Ising network of six spins with a mode that stretches one bond and shortens another

With Pauli matrices X, Y, Z, and no cut-off on the quanta, whose energy is the unit,
H = h + a†a + gV(a + a†), g = 0.5,
h = 0.5(X₁ + X₂ + X₃ + X₄ + X₅ + X₆) + Z₁Z₂ + Z₂Z₃ + Z₂Z₄ + Z₂Z₅ + Z₃Z₄ + Z₃Z₆ + Z₄Z₅ + Z₅Z₆,
V = −Z₂Z₅ + Z₃Z₄.
Enclose the lowest energy E.

Bounds are rounded outwards (lower ones down, upper ones up). Gaps come from the printed numbers.

h has the lowest level −6.46355. With |A|² = A†A, dropping |a + gV|² leaves h − 0.25V² ≥ −6.601, where
V² = 2 − 2Z₂Z₃Z₄Z₅.
The bound ignores the commutators
C = [h, V] = i(Y₂Z₅ + Z₂Y₅ − Y₃Z₄ − Z₃Y₄),
D = [V, C] = −2(X₂ + X₃ + X₄ + X₅),
C†C = 4 + 2(X₂X₅ + X₃X₄) − 2(Y₂Y₃Z₄Z₅ + Y₂Z₃Y₄Z₅ + Z₂Y₃Z₄Y₅ + Z₂Z₃Y₄Y₅).

Eigenstates have ⟨[H, Va]⟩ = ⟨(C − V)a − gV²⟩ = 0. Adding cg times this and its adjoint turns the square into |a + g(1 − c)V − gcC|², and leaves h − g²[(1 + c²)V² − c(1 − c)D + c²C†C]. Its lowest level, a lower bound on E for any c, is at least −6.547 at c = 0.1, −6.536 at 0.15, −6.535 at 0.2, −6.546 at 0.25 and −6.566 at 0.3 (near the best of eleven values tried, 10 ms in all). For c = 0.2 the operator is
h − 0.26V² + 0.04D − 0.01C†C = −0.56 + 0.5(X₁ + X₆) + 0.42(X₂ + X₃ + X₄ + X₅) + Z₁Z₂ + Z₂Z₃ + Z₂Z₄ + Z₂Z₅ + Z₃Z₄ + Z₃Z₆ + Z₄Z₅ + Z₅Z₆ − 0.02(X₂X₅ + X₃X₄) + 0.02(Y₂Y₃Z₄Z₅ + Y₂Z₃Y₄Z₅ + Z₂Y₃Z₄Y₅ + Z₂Z₃Y₄Y₅) + 0.52Z₂Z₃Z₄Z₅.

The adiabatic bound works with the coordinate q = (a + a†)/2 instead. The zero-point energy of an oscillator of frequency κ gives a†a ≥ (1 − κ²)q² − (1 − κ)/2, and what is left can be minimized at each q. The lowest level of h + qV is concave in q, so it lies above its chords, and its slope is at most 2 in size. At q = −1.2, −1, …, 1.2 it is at least −7.064, −6.832, −6.672, −6.574, −6.517, −6.483, −6.464, −6.457, −6.46, −6.477, −6.523, −6.647, −6.905. With κ = 0.65 the worst piece is −6.464 + 0.095q + 0.5775q² − 0.175, at q ≈ −0.082, so E ≥ −6.643. A finer and wider grid gives −6.617 at κ = 0.7, and a coherent state at q = −0.05 gives E ≤ −6.464.

Ritz gives −6.4918 with 1 quantum, −6.4974 with 2 and −6.498847 with 4. From below, E ≥ x if every 64×64 pivot Fₙ = h + n − x − (n + 1)g²VFₙ₊₁⁻¹V is positive, where a completed square shows Fₙ ≥ n/2 for large n. With that and Ritz at 16 quanta, E is in [−6.4988836, −6.4988835] (60 ms). Relative to the shift from h's level (≈ 0.0353) the gaps are 289% (square), 102% (commutator) and 335% (adiabatic).

uncertified means | h | V² | D | C†C
lowest level at c = 0 | −6.40 | 0.82 | 3.12 | 4.55
at c = 0.2 | −6.43 | 0.68 | 2.80 | 4.51
Ritz state, with ⟨a†a⟩ ≈ 0.024 | −6.42 | 0.54 | 2.50 | 4.58

As g varies, with the lower bounds on the left:
g | square | commutator (c) | adiabatic (κ) | E | coherent state
0.125 | −6.470 | −6.467 (0.15) | −6.476 (0.98) | [−6.466, −6.465] | −6.463
0.25 | −6.489 | −6.477 (0.15) | −6.502 (0.93) | [−6.471, −6.470] | −6.463
0.375 | −6.527 | −6.496 (0.15) | −6.542 (0.85) | [−6.481, −6.480] | −6.463
0.5 | −6.601 | −6.535 (0.2) | −6.617 (0.7) | [−6.499, −6.498] | −6.464
0.75 | −7.080 | −6.904 (0.15) | −7.105 (0.1) | [−6.740, −6.739] | −6.634
1 | −8.487 | −8.372 (0.1) | −8.775 (0.05) | [−8.298, −8.297] | −8.288